Bounds on the spin states of a linear σ bridge between a t₂g³ ion with an empty e_g orbital and an e_g³ ion

The cluster has seven orbitals and eight electrons, with model parameters in eV:
- ion A: orbitals xz, yz, xy and z² at ε = −3.8, with z² raised by 2; U = 5, J = 0.8
- ligand L: orbital z at ε = −4; U = 4
- ion B: orbitals z² and x²−y² at ε = −6, with x²−y² raised by 1; U = 5, J = 0.8
Each atom has Σ εᵢnᵢ + U Σ nᵢ↑nᵢ↓, plus Kanamori's (U − 5J/2)nᵢnⱼ − 2J Sᵢ·Sⱼ + J(c†ᵢ↑c†ᵢ↓cⱼ↓cⱼ↑ + h.c.) for each pair of its orbitals. The hopping −t Σσ (c†ᵢσ cⱼσ + h.c.) has t = 1.2 for A(z²)–L(z) and B(z²)–L(z).

E(S) is this finite model's lowest energy with total spin S, measured from −13.6 eV, the rounded minimum without hopping. Which spin is lowest, and how much of the Hilbert space does a proof need?

Bounds are rounded outwards (lower ones down, upper ones up, after a tiny safety margin that can shift even round values). Differences and percentages come from the printed numbers.

Write n(s) for an atom with n electrons and spin s. The atomic multiplets used below are
- A: 3(3/2) at −3.6; 3(1/2) at −1.2; 4(2) at 2.4; 4(1) at 5.6; 4(0) at 7.2; 5(3/2) at 15.8; 5(1/2) at 18.2
- L: 0(0) at 0; 1(1/2) at −4; 2(0) at −4
- B: 1(1/2) at −5; 2(1) at −8.4; 2(0) at −6.8; 3(1/2) at −6

Sort the states of spin S into classes by the multiplet on each atom. If a state's parts have lengths xₖ, then ⟨H⟩ ≥ Σ fₖxₖ² − 2Σ τₖₗxₖxₗ, where fₖ is class k's atomic energy and τₖₗ, for l < k, is the norm of the hopping between two classes. So this comparison matrix's lowest eigenvalue bounds E(S) from below. H also conserves the parity of the electron count in each of {A(z²), L(z), B(z²)}, A(xz), A(yz), A(xy) and B(x²−y²), so each parity sector can have its own matrix, and E(S) is at least the least of their bounds. Numerically a lowest state lies in (even, odd, odd, odd, odd) for S = 1 and 2. There the matrix has 17 classes for S = 1 and 11 classes for S = 2.

class | A L B | f | τ to earlier rows, S = 1 | τ to earlier rows, S = 2 | x² at the bound, S = 1 | true weight
1 | 3(3/2) 2(0) 3(1/2) | 0 | – | – | 0.928 | 0.935
2 | 3(1/2) 2(0) 3(1/2) | 2.4 | – | no such state | 0.004 | <10⁻⁵
3 | 4(2) 2(0) 2(1) | 3.6 | – | – | 0.005 | 0.004
4 | 4(2) 2(0) 2(0) | 5.2 | no such state | – | – | –
5 | 4(2) 1(1/2) 3(1/2) | 6 | 1.34 to 1, 1.20 to 3 | 1.34 to 1, 1.20 to 3, 1.20 to 4 | 0.047 | 0.048
6 | 4(1) 2(0) 2(1) | 6.8 | – | – | 0.0005 | 0.0001
7 | 4(0) 2(0) 2(1) | 8.4 | – | no such state | <10⁻⁵ | <10⁻⁵
8 | 4(1) 2(0) 2(0) | 8.4 | – | no such state | 0.0003 | 0.0001
9 | 4(1) 1(1/2) 3(1/2) | 9.2 | 1.04 to 1, 1.47 to 2, 1.20 to 6, 1.20 to 8 | 1.04 to 1, 1.20 to 6 | 0.015 | 0.012
10 | 4(0) 1(1/2) 3(1/2) | 10.8 | 0.849 to 2, 1.20 to 7 | no such state | 0.00003 | <10⁻⁵
11 | 5(3/2) 1(1/2) 2(1) | 17 | 1.20 to 3, 1.20 to 6 | 1.20 to 3, 1.20 to 6 | 0.00006 | 0.00004
12 | 5(3/2) 1(1/2) 2(0) | 18.6 | 1.20 to 8 | 1.20 to 4 | <10⁻⁵ | <10⁻⁵
13 | 5(1/2) 1(1/2) 2(1) | 19.4 | 1.20 to 6, 1.20 to 7 | 1.20 to 6 | <10⁻⁵ | <10⁻⁵
14 | 5(3/2) 2(0) 1(1/2) | 20.4 | 1.47 to 11, 0.849 to 12 | 1.47 to 11, 0.849 to 12 | <10⁻⁵ | <10⁻⁵
15 | 5(1/2) 1(1/2) 2(0) | 21 | 1.20 to 8 | no such state | <10⁻⁵ | <10⁻⁵
16 | 5(1/2) 2(0) 1(1/2) | 22.8 | 1.47 to 13, 0.849 to 15 | no such state | <10⁻⁵ | <10⁻⁵
17 | 5(3/2) 0(0) 3(1/2) | 23.4 | 1.34 to 5, 1.04 to 9, 1.47 to 11, 0.849 to 12 | 1.34 to 5, 1.04 to 9, 1.47 to 11, 0.849 to 12 | 0.0003 | 0.0003
18 | 5(1/2) 0(0) 3(1/2) | 25.8 | 1.47 to 9, 0.849 to 10, 1.47 to 13, 0.849 to 15 | no such state | 0.00005 | <10⁻⁵

With their entries unrounded, the matrices' lowest eigenvalues are at least −0.4337 and −0.4329. Next, keep all states below a cut in f. Alone they give an upper bound. Keeping their coupling to the rest, whose own block is replaced by floors from its comparison matrix, gives a lower bound. For S = 1 the cuts keep 1, 10, 47, 148 and 271 of 588 states. The last row is a verified diagonalization, and the others took 1.4 s in all.

method | E(1) | E(2)
classes by charge alone | ≥ −0.7555 | ≥ −0.7332
classes by multiplet | ≥ −0.4337 | ≥ −0.4329
classes by multiplet and parity | ≥ −0.4337 | ≥ −0.4329
cut at 1 eV | [−0.434, 0.001] | [−0.433, 0.001]
cut at 3 eV | [−0.434, 0.001] | [−0.433, 0.001]
cut at 6 eV | [−0.434, 0.001] | [−0.433, 0.001]
cut at 10 eV | [−0.4315, −0.4118] | [−0.4264, −0.4102]
cut at 16 eV | [−0.4227, −0.4118] | [−0.4209, −0.4102]
all states | [−0.41930, −0.41929] | [−0.41758, −0.41757]

For S = 1 the multiplet bound in the sector shown misses the last row's upper end by 0.01441 eV, or 3.4% of |E(1)|, which measures the gain from hopping. Making the true state's couplings between classes all negative changes nothing, so the slack comes from its parts not attaining the norms and floors. The ground state is a triplet, as the same diagonalization puts the spins not shown at or above 1.996 eV, and the quintet is 1.71 to 1.73 meV higher. Only the last row puts every other spin shown above its energy.

With every hopping scaled, the bound by multiplet and parity and a numerical eigenvector give these brackets.

factor | E(1) | E(2) | width/|E(1)|
0.25 | [−0.02616, −0.02610] | [−0.02616, −0.02609] | 0.23%
0.5 | [−0.10548, −0.10454] | [−0.1055, −0.1044] | 0.90%
1.5 | [−1.008, −0.940] | [−1.003, −0.933] | 7.2%
2 | [−1.834, −1.649] | [−1.811, −1.634] | 11%